Exactly solvable pieces for the spin-1 Heisenberg model on a modulated kagome lattice, J = (3/4, 1, 1/3)

Spins 1 sit on an infinite kagome lattice with a periodic pattern of couplings. Its 2D cell has nine sites (A1 to A6, B1 to B3), and B3(0,−1) is B3 shifted by (0,−1) cells. Each cell's 18 bonds form three symmetry classes:
class 1, J₁ = 3/4: A1–B1, A2–B2, A3–B2, A4–B3, A5–B1, A6–B3 (making three-site paths)
class 2, J₂ = 1: A1–B3(0,−1), A2–B1, A3–B1(−1,1), A4–B2, A5–B3, A6–B2(1,0) (making three-site paths)
class 3, J₃ = 1/3: A1–A2, A1–A4(0,−1), A2–A6(−1,0), A3–A4, A3–A5(−1,1), A5–A6 (making hexagons)
H = Σ J Sᵢ·Sⱼ counts each bond once, with ħ = 1. Bound the ground-state energy per site, e.

Decimal bounds are rounded outwards (lower ones down, upper ones up). Gaps and percentages come from the printed numbers.

Let cₖ be the mean of ⟨S·S⟩ over class k. The classes have 2/3, 2/3 and 2/3 bonds per site, so e = (1/2)c₁ + (2/3)c₂ + (2/9)c₃. An operator inequality on a small piece, averaged over its symmetry copies, constrains c₁, c₂ and c₃ in any state. Minimizing e under such constraints gives a lower bound. A piece's sites are numbered as listed, and a sum of spins shares its letter with its quantum number.

Single bonds allow −2 ≤ c₁, c₂, c₃ ≤ 1, so e ≥ −25/9, with the optimum c = (−2, −2, −2).

Stars.
(a) On the three-arm star {A1, A2, A4(0,−1), B3(0,−1)}, K = S₂+S₃+S₄ and T = S₁+K give S₁·K = (1/2)T(T+1) − (1/2)K(K+1) − 1, with minimum −4 at (K, T) = (3, 2) (next −3 at (2, 1), then −2 at (1, 0)). Its bonds 1–4 (class 2) and 1–2, 1–3 (class 3) give c₂ + 2c₃ ≥ −4, which the last optimum's −6 violates.
(b) The three-arm star {B1, A1, A2, A3(1,−1)} has the levels of (a). Its bonds 1–2 (class 1) and 1–3, 1–4 (class 2) give c₁ + 2c₂ ≥ −4, which the last optimum's −6 violates.
(c) On the four-arm star {B1, A1, A2, A5, A3(1,−1)}, K = S₂+S₃+S₄+S₅ and T = S₁+K give S₁·K = (1/2)T(T+1) − (1/2)K(K+1) − 1, with minimum −5 at (K, T) = (4, 3) (next −4 at (3, 2), then −3 at (2, 1)). Its bonds 1–2, 1–4 (class 1) and 1–3, 1–5 (class 2) give 2c₁ + 2c₂ ≥ −5, which the last optimum's −8 violates.
By (a), (b) and (c), e = (1/9)(c₂ + 2c₃) + (1/18)(c₁ + 2c₂) + (2/9)(2c₁ + 2c₂) ≥ −4/9 − 2/9 − 10/9 = −16/9, now at c = (−1, −3/2, −5/4).

Simplices.
(d) On the triangle {A1, A2, B1}, T = S₁+S₂+S₃ gives S₁·S₂ + S₁·S₃ + S₂·S₃ = (1/2)T(T+1) − 3, with minimum −3 at T = 0 (next −2 at 1, then 0 at 2). Its bonds 1–3 (class 1), 2–3 (class 2) and 1–2 (class 3) give c₁ + c₂ + c₃ ≥ −3, which the last optimum's −15/4 violates.
By (b), (c) and (d), e = (1/6)(c₁ + 2c₂) + (1/18)(2c₁ + 2c₂) + (2/9)(c₁ + c₂ + c₃) ≥ −2/3 − 5/18 − 2/3 = −29/18, now at c = (−1, −3/2, −1/2).

Pieces with weighted inner bonds.
(e) On the tailed triangle {B1, A3(1,−1), A1, A2}, K = S₃+S₄, L = S₂+K and T = S₁+L give 2S₁·L + S₃·S₄ = T(T+1) − L(L+1) + (1/2)K(K+1) − 4, with minimum −7 at (K, L, T) = (1, 2, 1) and (2, 3, 2) (next −6 at (0, 1, 0)). Its bonds 1–3 (class 1), 1–2, 1–4 (class 2) and 3–4 (class 3), counted with their weights, give 2c₁ + 4c₂ + c₃ ≥ −7, which the last optimum's −17/2 violates.
(f) On the bow tie {B1, A1, A2, A5, A3(1,−1)}, K = S₂+S₃, L = S₄+S₅, M = K+L and T = S₁+M give 2S₁·M + S₄·S₅ + S₂·S₃ = T(T+1) − M(M+1) + (1/2)L(L+1) + (1/2)K(K+1) − 6, with minimum −8 at (K, L, M, T) = (1, 1, 2, 1), (1, 2, 3, 2) and (2, 2, 4, 3) (next −7 at (0, 1, 1, 0) and (0, 2, 2, 1)), up to swapping like groups of sites. Its bonds 1–2, 1–4 (class 1), 1–3, 1–5 (class 2) and 2–3, 4–5 (class 3), counted with their weights, give 4c₁ + 4c₂ + 2c₃ ≥ −8, which the last optimum's −11 violates.
By c₃ ≤ 1, (e) and (f), e = (1/36)(−c₃) + (1/12)(2c₁ + 4c₂ + c₃) + (1/12)(4c₁ + 4c₂ + 2c₃) ≥ −1/36 − 7/12 − 2/3 = −23/18, now at c = (−1, −3/2, 1).

Trial states give upper bounds.
Put B1, B2 and B3 down and A1, A2, A3, A4, A5 and A6 up in every cell. Then 6 of 6, 6 of 6 and 0 of 6 bonds are antiparallel, so c = (−1, −1, 1) and e ≤ −17/18 < −0.9444.
On each antiparallel bond, with i up and j down, now apply exp(−2iθ SˣᵢSʸⱼ), and write s = sin θ, u = cos θ. These gates commute, and a partner of spin S shortens a site's mean spin by u^(2S). Summing 2S over a site's partners gives m = 4 (A1, A2, A3, A4, A5, A6) and 8 (B1, B2, B3). With g = uᵐ⁻¹, a gated bond's ⟨S·S⟩ is multiplied by gᵢgⱼ + s(gᵢ + gⱼ), and any other's by u^(2S) for each partner that its ends don't share:
  c₁ = −u¹⁰ − su³ − su⁷
  c₂ = −u¹⁰ − su³ − su⁷
  c₃ = u⁴
At s = 0.19, c ≈ (−1.1789, −1.1789, 0.9291) and e ≤ −1.1689.
Or isolate the two-arm stars {B3(0,−1), A1, A5(0,−1)}, {B1, A2, A3(1,−1)} and {B2, A4, A6(−1,0)}, repeated in every cell. Rotation-averaged ground states make all other bonds vanish. On {B3(0,−1), A1, A5(0,−1)}, K = S₂+S₃ and T = S₁+K give S₁·K = (1/2)T(T+1) − (1/2)K(K+1) − 1, with minimum −3 at (K, T) = (2, 1). So e ≤ (−3 × 3)/9 = −1.

Each row keeps the pieces above it, except in the last column. Gaps run from the exact fractions above to the −1.1689 of the gated state, relative to its magnitude.
pieces added | inequalities kept for these pieces (the strongest for each left side) | e ≥ | gap | e ≥ from these and single bonds
single bonds | 6 | −2.7778 | 138% | −2.7778
stars | 12 | −1.7778 | 52% | −1.7778
simplices | 1 | −1.6112 | 38% | −2.1112
pieces with weighted inner bonds | 45 | −1.2778 | 9.3% | −1.2778
The last column also rests on:
  for simplices, e = (5/18)c₁ + (4/9)c₂ + (2/9)(c₁ + c₂ + c₃) ≥ −5/9 − 8/9 − 2/3 = −19/9
Of the inequalities kept in all rows together, 52 aren't printed above, as no bound in the table needs them.

So −1.2778 ≤ e ≤ −1.1689. The gated state leaves slack 0.0709 in c₃ ≤ 1, 0.8557 in (e) and 0.4270 in (f). Multiplied by 1/36, 1/12 and 1/12, that is 2%, 65% and 33% of the gap of 0.1089. With e ≤ −1.1689, the inequalities above force −1.654 ≤ c₁ ≤ 0.380; −1.827 ≤ c₂ ≤ −0.846; c₃ ≥ −1.379.

Varying J₁ alone also uses:
  2c₂ ≥ −3, from equal weights on the two-arm star {B1, A2, A3(1,−1)}
  c₁ + 2c₂ + 4c₃ ≥ −7, from weights 2 (1–2, 1–3, 1–4) and 1 (3–4) on the tailed triangle {A1, A2, A4(0,−1), B3(0,−1)}
  4c₁ + 2c₂ + c₃ ≥ −7, from weights 2 (1–2, 1–3, 1–4) and 1 (3–4) on the tailed triangle {B1, A5, A1, A2}
  3c₁ + 4c₂ + 4c₃ ≥ −9, from weights 2 (1–2, 1–3, 1–4, 1–5, 4–5) and 1 (2–3) on the bow tie {A1, A4(0,−1), B3(0,−1), A2, B1}
The bound is then a broken line:
J₁ | optimal c | e ≥
0 to 1/12 | (1, −3/2, −5/4) | −23/18 + (2/3)J₁
1/12 to 1/4 | (1/2, −3/2, −9/8) | −5/4 + (1/3)J₁
1/4 to 2/3 | (−1/5, −3/2, −3/5) | −17/15 − (2/15)J₁
2/3 to 1 | (−1, −3/2, 1) | −7/9 − (2/3)J₁
1 to 2 | (−3/2, −1, 1) | −4/9 − J₁